The mean square radius and mean inverse radius of an exciton in Haken's polaron potential, for l = 1

One particle moves in the 3D continuum with H = −½∇² + V, where V = −1/r − exp(−r/2)/(6r) − exp(−r)/(6r). Its lowest state with angular momentum l = 1 is ψ, with energy E₀. Enclose the mean square radius ⟨r²⟩ and the mean inverse radius ⟨1/r⟩, using trial functions that are r exp(−κr) times a polynomial of n terms. Bounds are rounded outwards. Widths are taken from the printed bounds; other table entries, intermediate steps and diagnostics use unrounded values.

The bound τ is rounded up, except where it multiplies another number. The table's energies E are rounded up too.

The exponentials are at most 1, so V ≥ −4/(3r), and the second l = 1 level is at least that Coulomb problem's, β = −8/81.

Take the radial trial function φ = g = r exp(−3r/5). Averages over the density g²r² are [rᵏ exp(−μr)] = (324/3125)(k + 4)!/(6/5 + μ)^(k + 5). Hφ = hg, with h = 1/(5r) − 9/50 − exp(−r/2)/(6r) − exp(−r)/(6r). So E = [h] ≈ 3/50 − 9/50 − 0.01241364 − 324/73205 ≈ −0.13684, and [h²] ≈ 0.0188522, which before rounding leaves the variance σ² ≈ 0.00012715. By Temple and Eckart, φ's angle to ψ has tan θ ≤ τ = σ/(β − E) = 0.011276/0.038074 ≈ 0.2962.

A small angle alone does not bound an unbounded A. But expanding ⟨ψ|A|φ⟩ about either state shows that their means differ by at most τ(Δ + Δ_ψ), where Δ and Δ_ψ are the standard deviations of A in φ and ψ. For A = r², φ has ⟨A⟩ = 125/6 ≈ 20.83 and ⟨A²⟩ = 21875/27, so Δ = 19.39. The gap limits ψ's spread: Aψ's excited part has the energy ½⟨A′²⟩, so Δ_ψ² ≤ ⟨A′²⟩/(2(β − E)) = 52.53⟨r²⟩. The unknown X = ⟨r²⟩ then obeys X ≤ 26.58 + 2.146√X, so X ≤ 40.19. From below, A ≥ 0 is enough (Weinhold): ⟨A⟩ ≥ ⟨ψ|A|φ⟩²/20.83 ≥ (20.83 − 0.2962×19.39)²/(20.83(1 + τ²)) ≈ 10.04.

For A = 1/r, φ has ⟨A⟩ = 3/10 = 0.3 and ⟨A²⟩ = 3/25, so Δ = 0.1732. For l = 1, the kinetic energy T obeys T/2 − 4/(3r) ≥ −4/9, so T ≤ 2(H + 4/9), and Hardy's 1/r² ≤ 8T/9 gives Δ_ψ² ≤ 0.5469 − ⟨A⟩² ≤ 0.7148², with the lower bound found next. So ⟨A⟩ ≤ 0.3000 + 0.2962×(0.1732 + 0.7148) ≈ 0.57. From below, A ≥ 0 is enough (Weinhold): ⟨A⟩ ≥ ⟨ψ|A|φ⟩²/0.3000 ≥ (0.3000 − 0.2962×0.1732)²/(0.3000(1 + τ²)) ≈ 0.1895.

Each row takes the round κ with the least τ, in a range set by a numerical estimate of ⟨r⟩, with round coefficients up to n = 2 and Ritz vectors beyond, all evaluated in exact rationals. The times leave out the search:
n | κ | ms | E | σ | τ | ⟨r²⟩ in φ | in ψ | ⟨1/r⟩ in φ | in ψ
1 | 3/5 | 0.6 | −0.136839 | 0.0113 | 0.297 | 20.83 | [10.0, 40.2] | 0.3000 | [0.189, 0.563]
2 | 3/5 | 1 | −0.137309 | 0.0104 | 0.271 | 22.14 | [11.5, 40.1] | 0.2908 | [0.193, 0.529]
3 | 2/3 | 3 | −0.137631 | 0.00169 | 0.0434 | 24.48 | [22.4, 27.2] | 0.2809 | [0.266, 0.319]
4 | no smaller τ found | – | – | – | – | – | – | – | –
6 | 3/4 | 12 | −0.137635 | 0.000475 | 0.0123 | 24.62 | [24.0, 25.4] | 0.2808 | [0.276, 0.292]
8 | 3/4 | 15 | −0.137636 | 7.69×10⁻⁵ | 0.00198 | 24.62 | [24.52, 24.74] | 0.2808 | [0.2801, 0.2825]
12 | 4/5 | 30 | −0.137636 | 2.89×10⁻⁶ | 7.43×10⁻⁵ | 24.6191 | [24.6155, 24.6235] | 0.280765 | [0.280740, 0.280829]

The last intervals are 0.032% and 0.032% of their middles wide. Finite differences (uncertified) give ⟨r²⟩ = 24.62 and ⟨1/r⟩ = 0.2808, and the rest of the spectrum from −0.0587, so β keeps 49% of the gap. The worked φ's true tan θ is 0.089, against 0.30. For ⟨r²⟩, the true Δ_ψ is 23.6, against the last row's bound of 35.6.